The hyperfine ground state of an organic radical with 17 nuclei

A spin 1/2, S₁, has H = Σ A S₁·I (model values, MHz) with 1 × ¹³C (I = 1/2, A = 40), 2 × ¹H (I = 1/2, A = 30), 3 × ²H (I = 1, A = 8), 2 × ¹⁹F (I = 1/2, A = 4) and 9 × ¹H (I = 1/2, A = −15). Bound the lowest energy E₀.

Bounds are rounded outwards (lower ones down, upper ones up), term by term in the sums for δ. Errors come from the printed bounds.

E₀ is at least the sum of the minima of H's parts, and for spins a ≤ b a dot product lies between −a(b+1) and ab. Nucleus by nucleus, E₀ ≥ −40×(1/2)×(1/2 + 1) − 2×30×(1/2)×(1/2 + 1) − 3×8×(1/2)×(1 + 1) − 2×4×(1/2)×(1/2 + 1) − 9×15×(1/2)×(1/2) = −138.75.

Call the groups' total spins S₂ to S₆. A star of bonds has no sign problem, so by Perron–Frobenius the ground state has each at its largest size, K = 1/2 for S₂, 2×1/2 = 1 for S₃, 3×1 = 3 for S₄, 2×1/2 = 1 for S₅ and 9×1/2 = 9/2 for S₆. Lieb–Mattis gives its total spin, S = |1/2 + 1 + 3 + 1 − 9/2 − 1/2| = 1/2. The collinear state gives E₀ ≤ −(1/2)×(40×1/2 + 30×1 + 8×3 + 4×1 + 15×9/2) = −72.75, and group by group E₀ ≥ −40×(1/2)×(1/2 + 1) − 30×(1/2)×(1 + 1) − 8×(1/2)×(3 + 1) − 4×(1/2)×(1 + 1) − 15×(1/2)×(9/2) = −113.75.

Slice the couplings into nested layers, each with one coupling to a sum of spins S(…):
  10 S₁·S₂ ≥ −10×(1/2)×(1/2 + 1) = −7.5
  22 S₁·S(2,3) ≥ −22×(1/2)×(3/2 + 1) = −27.5
  4 S₁·S(2,3,4) ≥ −4×(1/2)×(9/2 + 1) = −11
  4 S₁·S(2,3,4,5) ≥ −4×(1/2)×(11/2 + 1) = −13
  −15 S₁·S₆ ≥ −15×(1/2)×(9/2) = −33.75
So E₀ ≥ −92.75.

The negative couplings give at least −33.75, and the positive ones can be treated better. For spin 1/2 and A > 0 the ground state has every group up and the central spin down, mixed with single flip-flops. Its energy is −ΣAK/2 − δ, where the secular equation reads δ = Σ A²K/(2ΣAK + 2δ − A). Here 2ΣAK = 156 and A²K = 40²×1/2 = 800, 30²×1 = 900, 8²×3 = 192, 4²×1 = 16. The right side falls with δ, so upper and lower bounds alternate, starting from half the largest A:
  δ ≤ 20 gives δ ≥ 800/156 + 900/166 + 192/188 + 16/192 ≥ 5.12 + 5.42 + 1.02 + 0.08 = 11.64
  δ ≥ 11.64 gives δ ≤ 800/139.28 + 900/149.28 + 192/171.28 + 16/175.28 ≤ 5.75 + 6.03 + 1.13 + 0.1 = 13.01
  δ ≤ 13.01 gives δ ≥ 800/142.02 + 900/152.02 + 192/174.02 + 16/178.02 ≥ 5.633 + 5.92 + 1.103 + 0.089 = 12.745
  δ ≥ 12.745 gives δ ≤ 800/141.49 + 900/151.49 + 192/173.49 + 16/177.49 ≤ 5.655 + 5.941 + 1.107 + 0.091 = 12.794
So E₀ ≥ −33.75 − (156/4 + 12.794) = −85.544.

From above, couple spins of sizes a and b to c (a ⊗ b → c), step by step. In a coupled state Sᵢ acts as gᵢS(X) (projection theorem), with g = 1 at first. Joining X to Y adds the energy G times the product S(X)·S(Y), where G = Σ A gᵢgⱼ over the bonds between them:
  Align S(1,6) to 5: g = 1/10 for spin 1/2 and 9/10 for spin 9/2, inner bonds −15×2.25 = −33.75.
  Align S(2,3) to 3/2: g = 1/3 for spin 1/2 and 2/3 for spin 1.
  Align S(4,5) to 4: g = 1/4 for spin 1 and 3/4 for spin 3.
  S(1,6) with S(2,3), 5 ⊗ 3/2 → 7/2: product (15.75 − 30 − 3.75)/2 = −9, G = 40×(1/10)×(1/3) + 30×(1/10)×(2/3) = 10/3, energy −30; g scales by (30 − 9)/15.75 = 4/3 and −1/3.
  S(1,2,3,6) with S(4,5), 7/2 ⊗ 4 → 1/2: product (0.75 − 15.75 − 20)/2 = −17.5, G = 8×(2/15)×(3/4) + 4×(2/15)×(1/4) = 14/15, energy −49/3.
So E₀ ≤ −33.75 − 30 − 49/3 = −961/12, with S = 1/2.

Diagonalizing 245 states certifies −82.883 ≤ E₀ ≤ −82.882 MHz. Measured from the upper end, and relative to the 10.132 that it gains below the collinear state, the errors are 551% for nuclei, 305% for groups, 97.4% for layers, 26% for δ and 28% for the coupled state. At total Sᶻ = 1/2, ⟨Sᶻ⟩ ≈ −0.146 for S₁, 0.153 for S₂, 0.317 for S₃, 1.150 for S₄, 0.480 for S₅ and −1.454 for S₆.